Weighted cluster bounds for the Kondo lattice model on the honeycomb lattice with second-neighbour bonds at n = 5/4

Spin-½ electrons move on an infinite two-dimensional lattice with sites A and B in each cell. Each site i also has a localized spin ½, labelled i′. Each cell's bonds, with the far end's cell offset in brackets, are of two types:
  α (first neighbours): A–B, B–A(1,0), B–A(0,1), with t = 1
  β (second neighbours): A–A(1,0), B–B(1,0), A–A(0,1), B–B(0,1), A–A(1,−1), B–B(1,−1), with t = −0.2
Each site has nine bonds.

  H = −Σ_bonds t T_ij + Σ_sites J_K S_i·S_i′,

with T_ij = Σ_σ (c†_iσ c_jσ + h.c.), n_i = n_i↑ + n_i↓ and S_i the spin at i. Here J_K = 4. There are n = 5/4 electrons per site, or 5/2 per cell, and e is the ground-state energy per site. How well do clusters of 2 to 6 sites, and stars, bound e from below?

Bounds are rounded outwards (lower ones down, upper ones up), and levels are rounded down unless marked “about”. Unless stated otherwise, gaps and percentages come from the printed numbers.

Single bonds. Sharing each site's terms equally among its bonds writes H − μ Σ n_i, with μ = 2.3, as a sum of two-site operators h.
  α, 3 per cell: h = −T_12 + (4/9)(S_1·S_1′ + S_2·S_2′) − (23/90)(n_1 + n_2). With N = 0 to 4 electrons the lowest levels are 0, −11/30 − (1/9)√103 ≥ −1.4944, −2.5579, −79/90 − (1/9)√103 ≥ −2.0055 and −46/45.
  β, 6 per cell: h = 0.2 T_12 + (4/9)(S_1·S_1′ + S_2·S_2′) − (23/90)(n_1 + n_2). The levels are 0, −11/30 − (1/45)√271 ≥ −0.7325, −1.2437, −79/90 − (1/45)√271 ≥ −1.2437 and −46/45.
A cell has ⟨Σ n_i⟩ = 2.5, so e ≥ [3 × (−2.5579) + 6 × (−1.2437) + 2.3 × 2.5]/2 ≥ −4.6930.

Stars. Give each site its own terms, with μ = 2, and half of each of its bonds. Its neighbours then enter through a single orbital 2, with hopping ½√(Σt²).
  Σt² = 3 × 1² + 6 × 0.2², so h = −0.9 T_12 + 4 S_1·S_1′ − 2 n_1, with lowest levels 0, −2.5 − 0.1√706 ≥ −5.1571, −5.4604, −4.5 − 0.1√106 ≥ −5.5296 and −4 for N = 0 to 4.
So e ≥ [2 × (−5.5296) + 2 × 2.5]/2 = −3.0296.

Upper bounds come from trial states. Uncorrelated sites, filled at random so as to minimize just the on-site terms, have energy −2.25. A Fermi sea among frozen local spins (hardly any net spin) gives e ≤ −1.7548. Separate strips holding 4/9 of the bonds, in matrix-product states of bond dimension 120, give e ≤ −2.6068. A gap is the distance from a lower bound to −2.6068, relative to the energy −2.25 + 2.6068 = 0.3568 gained over the uncorrelated sites.

Anderson's clusters. Averaging a ground state over the lattice's symmetries keeps its energy and gives equivalent terms equal means. All sites are equivalent. So if a cluster operator h has the same total coefficient, for each type of term, as one cell of H − μ Σ n_i, then 2e − 2.5μ = ⟨h⟩, which is at least the lowest level λ of h over all sectors of particle number and Sᶻ. Each bound has its own best μ, and a cluster's means refer to a mixture of the lowest states of h with the right density. The table gives the lower bound on e when each total is shared equally, and when the shares are optimized. Sites are named by position, so B10 is site B of cell (1,0).
row | sites | shape | bonds | largest sector | equal weights | optimized | gap | seconds
(a) | A00 B00 A01 | triangle | 2α 1β | 56 | −3.3965 | −3.3862 | 218% | 0.1
(b) | A00 B00 A01 A10 | complete graph | 3α 3β | 346 | −3.1850 | −3.0398 | 121% | 0.3
(c) | A01 B01 A10 B10 A11 | four triangles | 4α 4β | 2252 | −3.0955 | −3.0502 | 124% | 2
(d) | A00 B00 A01 B01 A10 | five triangles | 4α 4β | 2252 | −3.1196 | −2.9965 | 109% | 2
(e) | B00 A01 B01 A10 B10 A11 | eight triangles | 6α 6β | 15184 | −2.9424 | −2.9424 | 94% | 23
(f) | A01 B01 A02 B10 A11 B11 | eight triangles | 5α 6β | 15184 | −3.0789 | −2.9362 | 92% | 49
At equal size, optimized (f) beats (e) despite having fewer bonds.

Number the sites as listed, from 1. Row (a) has bonds α 12 23, β 13. Its optimized weights, at μ = 1.49, round to
  h = −3(T_12 + T_23)/2 + 1.2 T_13 + 5(S_1·S_1′ + S_3·S_3′)/2 + 3 S_2·S_2′ − 1.78(n_1 + n_3)/2 − 1.2 n_2.
With 0, 1, 2, … electrons the lowest levels are about 0.00, −4.59, −8.19, −10.496, −10.498, −9.18, −5.96. The proved minimum gives e ≥ [−10.4985 + 1.49 × 2.5]/2 ≥ −3.3868. A separate certificate, not shown, has less rounded coefficients, and its own minimum over all particle numbers gives −3.3862.

Row (b) has bonds α 12 23 24, β 13 14 34. Its optimized weights, at μ = 1.93, round to
  h = −3(T_12 + T_23 + T_24)/3 + 1.2(T_13 + T_14 + T_34)/3 + 4.24(S_1·S_1′ + S_3·S_3′ + S_4·S_4′)/3 + 3.76 S_2·S_2′ − 2.04(n_1 + n_3 + n_4)/3 − 1.82 n_2.
The levels are about 0.00, −5.21, −7.36, −9.31, −10.902, −10.904, −10.907, −10.16, −7.72. The proved minimum gives e ≥ [−10.9069 + 1.93 × 2.5]/2 ≥ −3.0410. A separate certificate with less rounded coefficients gives −3.0398.

Row (d) has bonds α 12 23 25 34, β 13 15 24 35. In its certificate, at μ = 2.04, h is the sum over rows of the coefficient times the average of the operators.
operators | equal share | mean at equal shares (uncertified) | optimized coefficient, rounded
T_ij on α bonds, total −3:
  T_12, T_25 | 1/2 | 0.82 | −1.68
  T_23 | 1/4 | 0.83 | −1.07
  T_34 | 1/4 | 0.74 | −0.25
T_ij on β bonds, total 1.2:
  T_13, T_35 | 1/2 | −0.30 | 0.54
  T_15 | 1/4 | −0.31 | 0.32
  T_24 | 1/4 | −0.35 | 0.34
S_i·S_i′, total 8:
  S_1·S_1′, S_5·S_5′ | 2/5 | −0.51 | 2.16
  S_2·S_2′ | 1/5 | −0.16 | 3.74
  S_3·S_3′ | 1/5 | −0.40 | 1.66
  S_4·S_4′ | 1/5 | −0.58 | 0.44
n_i, total −4.08:
  n_1, n_5 | 2/5 | 1.21 | −1.05
  n_2 | 1/5 | 1.45 | −1.91
  n_3 | 1/5 | 1.25 | −0.95
  n_4 | 1/5 | 1.12 | −0.17
The levels are about 0.00, −5.25, −7.59, −9.17, −10.50, −11.055, −11.095, −11.088, −10.91, −10.35, −8.16. The proved minimum gives e ≥ [−11.0947 + 2.04 × 2.5]/2 ≥ −2.9974. A separate certificate with less rounded coefficients gives −2.9965. Equal weights let ⟨S_2·S_2′⟩ exceed ⟨S_4·S_4′⟩ by 0.42, and the optimum brings both to about −0.44.

Reweighting (d) gains 0.1231, or 24% of its gap at equal weights. By the unrounded bounds of separate runs, reweighting only S_i·S_i′ gives 54% of that gain, only n_i gives 22% and only T_ij gives 2%. Reweighting all but S_i·S_i′ gives 24%, all but n_i gives 59% and all but T_ij gives 71%.

The gap 0.3897 of (d) splits among the terms of H by the difference of their uncertified means:
term | coefficient per site | mean in the bound | in the best trial state | part of the gap
T_ij on α bonds | −1.5 | 0.65343 | 0.34470 | 0.4631
T_ij on β bonds | 0.6 | −0.42660 | 0.00541 | 0.2592
S_i·S_i′ | 4 | −0.44008 | −0.52326 | −0.3327
These approximate parts add up to 0.3896.

Result: −2.9362 ≤ e ≤ −2.6068, a gap of 92%. The lower bound comes from row (f), by a separate certificate that is not shown.